Ground-state phase diagram of the hard-core lattice gas on the chain

The infinite chain has a site at every integer x, and R is the distance between two sites. Each site has an occupation n = 0 or 1, and H = Σ V nᵢnⱼ − Σ μ nᵢ, counting each pair once, with couplings labelled by symmetry class. No two particles may form a pair of class 1.

class | R² | example | pairs per site
1 | 1 | 0 to 1 | 1
2 | 4 | 0 to 2 | 1
3 | 9 | 0 to 3 | 1

Bound the ground-state energy per site, E₀, for all real V₂, V₃ and μ.

With spatial averages θ = ⟨n⟩ and P = ⟨nᵢnⱼ⟩, the energy per site is E = −μθ + V₂P₂ + V₃P₃. An inequality that holds in every state of a small cluster can be averaged over all the cluster's symmetry images. That makes it a linear constraint on these moments in any configuration, periodic or not. Below, a, b, c, … are the values on a cluster's sites, in order, and brackets give the classes of their pairs.

On the straight row a at 0, b at 1, c at 3 [ab excluded; bc in class 2; ac in 3], the integer N = a+b−c has ⟨N⟩ = θ and ⟨N²⟩ = 3θ − 2P₂ − 2P₃, so N(N−1) ≥ 0 gives L₁ = θ − P₂ − P₃ ≥ 0.
On the straight row a at −1, b at 0, c at 1, d at 2 [ab, bc, cd excluded; ac, bd in 2; ad in 3], N = a+b+c+d has ⟨N⟩ = 4θ and ⟨N²⟩ = 4θ + 4P₂ + 2P₃, so (N−1)(N−2) ≥ 0 gives L₂ = 1 − 4θ + 2P₂ + P₃ ≥ 0.

These, with the obvious P₂ ≥ 0 and P₃ ≥ 0, enclose a polytope with 4 vertices. As E is linear, its least value at a vertex bounds E₀ from below.

vertex | k with Lₖ = 0 | θ | P₂ | P₃ | E
I | 1 | 0 | 0 | 0 | 0
II | 1, 2 | 1/2 | 1/2 | 0 | (V₂ − μ)/2
III | 1, 2 | 1/3 | 0 | 1/3 | (V₃ − μ)/3
IV | 2 | 1/4 | 0 | 0 | −μ/4

Periodic structures realize these:
I: the empty lattice.
II: particles only where x ≡ 0 mod 2 (2-site cell).
III: particles only where x ≡ 0 mod 3 (3-site cell).
IV: particles only where x ≡ 0 mod 4 (4-site cell).

As all 4 are realized, the bound is always exact. A realized vertex is a ground state wherever no adjacent vertex (in brackets) is lower:
I: V₂ ≥ μ (II), V₃ ≥ μ (III), μ ≤ 0 (IV).
II: μ ≥ V₂ (I), 2V₃ + μ ≥ 3V₂ (III), μ ≥ 2V₂ (IV).
III: μ ≥ V₃ (I), 3V₂ ≥ 2V₃ + μ (II), μ ≥ 4V₃ (IV).
IV: μ ≥ 0 (I), 2V₂ ≥ μ (II), 4V₃ ≥ μ (III).

The last table starts from the box in which each moment has its own range, and admits the Lₖ by cluster size. It counts the region's vertices and those that a structure realizes. The searches whose results were kept took under 0.01 s, with candidate clusters and inequalities already listed.

inequalities | vertices | realized | relative volume
none | 8 | 1 | 144
up to 3 sites | 4 | 1 | 24.0
up to 4 sites | 4 | 4 | 1.00